Two coupled potential curves

(a) A particle on the line with two internal states has H = −d²/dx² + [[V₁, C], [C, V₂]] (ħ²/2m = 1), with V₁ = 4x², V₂ = 9x² − 6x and C = x/2. Enclose its lowest energy E₀.
(b) As in (a), with V₂ = 9x² − 6x + 1.
(c) As in (a), with V₂ = 9x² − 6x + 2.

Bounds are rounded outwards (lower ones down, upper ones up). Gaps and percentages come from the rounded numbers as printed.

(a) Each channel obeys −d²/dx² ≥ W′ − W² with a W of its own. So with Uᵢ = Vᵢ + Wᵢ′ − Wᵢ², H ≥ E if U₁ > E and (U₁ − E)(U₂ − E) ≥ C² everywhere.

Take W₁ = W₂ = 3x/2 − 1/2, and E = 1/3. Then
  U₁ − E = 7x²/4 + 3x/2 + 11/12 = (7/4)(x + 3/7)² + 25/42
  U₂ − E = 27x²/4 − 9x/2 + 11/12
  (U₁ − E)(U₂ − E) − C² = 189x⁴/16 + 9x³/4 + 19x²/24 − 11x/4 + 121/144 = (x − 1/3)²[(189/16)(x + 3/7)² + 2897/728] + (25/312)(x + 7/5)²
so E₀ ≥ 1/3 > 0.333.

Take W₁ = 7x/4 and W₂ = 3x − 1, and E = 17/10. Then
  U₁ − E = 15x²/16 + 1/20
  U₂ − E = 3/10
  (U₁ − E)(U₂ − E) − C² = x²/32 + 3/200
so E₀ ≥ 17/10 = 1.7.

Upper bound. Put exp(−a(x − bᵢ)²/2) in channel i, with overlap exp(−a(b₁ − b₂)²/4). For a = 2, b₁ = 0 and b₂ = 1/2, the channels' energies are 1 + 1 = 2 and 1 + 9/4 − 3/4 = 5/2, and their coupling is e^(−1/8)/8. So E₀ ≤ 9/4 − √((1/4)² + e^(−1/4)/64) < 1.977.

So 1.700 ≤ E₀ ≤ 1.977, a gap of 9.5% of the height above the lower adiabatic curve's minimum (2.92). Numerically (uncertified) E₀ ≈ 1.8968. On the same scale the lower bounds 0.333 and 1.700 miss it by 54% and 6.7%, and the upper by 2.7%.

(b) Take W₁ = W₂ = 3x/2 − 1/4, and E = 5/4. Then
  U₁ − E = 7x²/4 + 3x/4 + 3/16 = (3/4)(x + 1/2)² + x²
  U₂ − E = 27x²/4 − 21x/4 + 19/16
  (U₁ − E)(U₂ − E) − C² = 189x⁴/16 − 33x³/8 − 27x²/32 − 3x/32 + 57/256 = (189/16)(x² − 11x/63 − 1/12)² + (49/144)(x − 9/14)² + 107x²/252
so E₀ ≥ 5/4 = 1.25.

For a = 2, b₁ = 0 and b₂ = 1, the channels' energies are 1 + 1 = 2 and 1 + 9/4 + 4 = 29/4, and their coupling is e^(−1/2)/4. So E₀ ≤ 37/8 − √((21/8)² + 1/(16e)) < 1.996.

So 1.250 ≤ E₀ ≤ 1.996, a gap of 37% of the height above the lower adiabatic curve's minimum (2.04). Numerically (uncertified) E₀ ≈ 1.9850. On the same scale the lower bound misses it by 36%, and the upper by 0.54%.

(c) Take W₁ = 2x and W₂ = 2x − 1, and E = 19/10. Then
  U₁ − E = 1/10
  U₂ − E = 5x² − 2x + 11/10
  (U₁ − E)(U₂ − E) − C² = x²/4 − x/5 + 11/100 = (1/4)(x − 2/5)² + 7/100
so E₀ ≥ 19/10 = 1.9.

For a = 2, b₁ = 0 and b₂ = 1, the channels' energies are 1 + 1 = 2 and 1 + 9/4 + 5 = 33/4, and their coupling is e^(−1/2)/4. So E₀ ≤ 41/8 − √((25/8)² + 1/(16e)) < 1.9964.

So 1.9000 ≤ E₀ ≤ 1.9964, a gap of 4.8% of the height above the lower adiabatic curve's minimum (1.99). Numerically (uncertified) E₀ ≈ 1.98998. On the same scale the lower bound misses it by 4.5%, and the upper by 0.32%.